Freezing one spin at a time: a lower bound for a 12-site piece of the triangular lattice in the Hubbard model

The sites, with one orbital each, lie on a triangular grid:

 1   2
   3   4   5
 6       7   8   9
  10  11      12

The 17 nearest-neighbour bonds are 1–2–3–4–5, 7–8–9, 10–11, 1–3, 2–4, 3–6, 4–7, 5–7, 5–8, 6–10, 7–11, 8–12 and 9–12. The Hamiltonian is H = −t Σ hᵢⱼ + U Σ nᵢ↑nᵢ↓, where hᵢⱼ = Σσ (c†ᵢσ cⱼσ + h.c.) hops along a bond. Here t = 1 and U = 4, so energies are in units of t.

We bound E₀, the lowest energy of this finite lattice model with 10 electrons, from below using only 12×12 matrices.

Bounds are rounded outwards (lower ones down, upper ones up), unless marked “about”. Gaps and percentages come from the printed numbers.

The one-electron levels are −3.208, −2.434, −1.530, −1.355, −0.272, 0.342, 0.738, 1, 1.232, 1.527, 1.674 and 2.286, so 10 free electrons close a shell below a gap of 0.614. Minimizing the one-body part and the interaction separately gives about −17.60. From above, the best determinant found, which breaks spin symmetry with |n↑ − n↓| up to 0.75, gives −9.958 and a Lanczos vector of spin 0 over 627,264 determinants gives E₀ ≤ −11.565, a correlation energy of 1.607.

Every multiplet has a state with five electrons of each spin. Write H = H↑ + H↓, where H↑ has the up spins' one-body terms and half of the interaction. The down electrons don't move in H↑ (a Falicov–Kimball model), so its minimum is found by freezing them on five sites, raising those by 2, and filling the lowest five levels. H↓ has the same minimum. There are 792 patterns, in 582 symmetry classes, and all were bounded in interval arithmetic in 0.02 s. These are the lowest eight and the highest two. A bond is cut if just one of its ends holds a frozen electron.

frozen on | equivalent patterns | bonds cut | moving electrons there | energy ≥
{2, 5, 9, 10, 12} | 1 | 10 | 0.77 | −6.2466
{2, 5, 7, 9, 12} | 1 | 10 | 0.80 | −6.2323
{1, 4, 8, 9, 10} | 2 | 12 | 0.83 | −6.2273
{1, 4, 7, 9, 10} | 2 | 12 | 0.83 | −6.2272
{2, 3, 5, 9, 12} | 1 | 10 | 0.83 | −6.2241
{1, 3, 4, 7, 9} | 2 | 10 | 0.88 | −6.2049
{1, 3, 4, 9, 10} | 2 | 10 | 0.85 | −6.2037
{1, 3, 4, 8, 9} | 2 | 10 | 0.89 | −6.2010
{4, 6, 7, 10, 11} | 1 | 6 | 1.25 | −4.9338
{1, 3, 6, 10, 11} | 1 | 4 | 1.12 | −4.9259

With {2, 5, 9, 10, 12} frozen, the filled levels are −2.780, −1.950, −0.829, −0.590 and −0.097, and the next is 1.014. Before rounding, the filled levels add up to the table's first energy, so E₀ ≥ 2×(−6.2466) = −12.4932. That closes 85% of the distance from −17.60 to the upper bound and leaves 58% of the correlation energy.

Nothing yet makes the frozen and the moving electrons share one density, as the two spins do at Sᶻ = 0 in any multiplet. Adding Σ wᵢ(nᵢ↑ − nᵢ↓) to H↑ and subtracting it from H↓ leaves H unchanged, and keeps the halves mirror images. A moving electron now pays wᵢ and a frozen one −wᵢ. The table gives mean densities per spin and site for the pattern above, each rounded on its own, and tuned values of w, with w₁ = 0.

equivalent sites | frozen | moving | trial state | w
1 | 0 | 0.69 | 0.46 | 0
2 | 1 | 0.15 | 0.40 | 0.06
3 | 0 | 0.44 | 0.39 | 0.13
4 | 0 | 0.60 | 0.40 | 0.08
5 | 1 | 0.14 | 0.39 | 0.05
6 | 0 | 0.73 | 0.48 | 0.15
7 | 0 | 0.44 | 0.41 | 0.14
8 | 0 | 0.63 | 0.35 | 0.13
9, 12 | 1 | 0.15 | 0.39 | 0.07
10 | 1 | 0.18 | 0.47 | 0.13
11 | 0 | 0.71 | 0.48 | 0.17

lowest patterns now | bonds cut | filled levels' sum ≥ | Σw over the pattern | energy ≥
{2, 5, 6, 9, 11} | 12 | −5.6055 | 0.5 | −6.1055
{1, 4, 7, 8, 10} | 12 | −5.6254 | 0.48 | −6.1054
{1, 4, 7, 9, 10} | 12 | −5.6820 | 0.42 | −6.1020
{3, 6, 7, 9, 11} | 10 | −5.4419 | 0.66 | −6.1019
{1, 4, 8, 9, 10} | 12 | −5.6881 | 0.41 | −6.0981
{1, 3, 4, 8, 10} | 12 | −5.6268 | 0.47 | −6.0968

So E₀ ≥ 2×(−6.1055) = −12.2110, and the gap shrinks by 30%, to 40% of the correlation energy. For other U and electron numbers N the same steps give:

U | N | a lowest pattern at w = 0 | bonds cut | E₀ ≥ | with tuned w | E₀ ≤ (determinant)
−4 | 10 | {1, 4, 6, 8, 11} | 14 | −29.943 | −29.591 | −27.314
0.5 | 10 | {1, 3, 4, 8, 9} | 10 | −16.728 | −16.571 | −16.508
2 | 10 | {1, 3, 4, 8, 9} | 10 | −14.547 | −14.220 | −13.301
8 | 10 | {2, 5, 9, 10, 12} | 10 | −10.441 | −9.976 | −6.809
16 | 10 | {2, 5, 9, 10, 12} | 10 | −8.880 | −8.261 | −4.989
4 | 4 | {10, 11} | 2 | −11.193 | −10.254 | −9.601
4 | 6 | {6, 10, 11} | 2 | −13.803 | −12.933 | −11.665
4 | 8 | {1, 2, 5, 9} | 8 | −14.074 | −13.607 | −11.757
4 | 12 | {2, 3, 5, 7, 9, 10} | 14 | −9.684 | −9.089 | −6.469
4 | 14 | {2, 3, 4, 5, 7, 8, 10} | 8 | −3.984 | −3.176 | −0.670
4 | 16 | {1, 2, 3, 4, 5, 6, 7, 8} | 4 | 4.021 | 4.757 | 6.496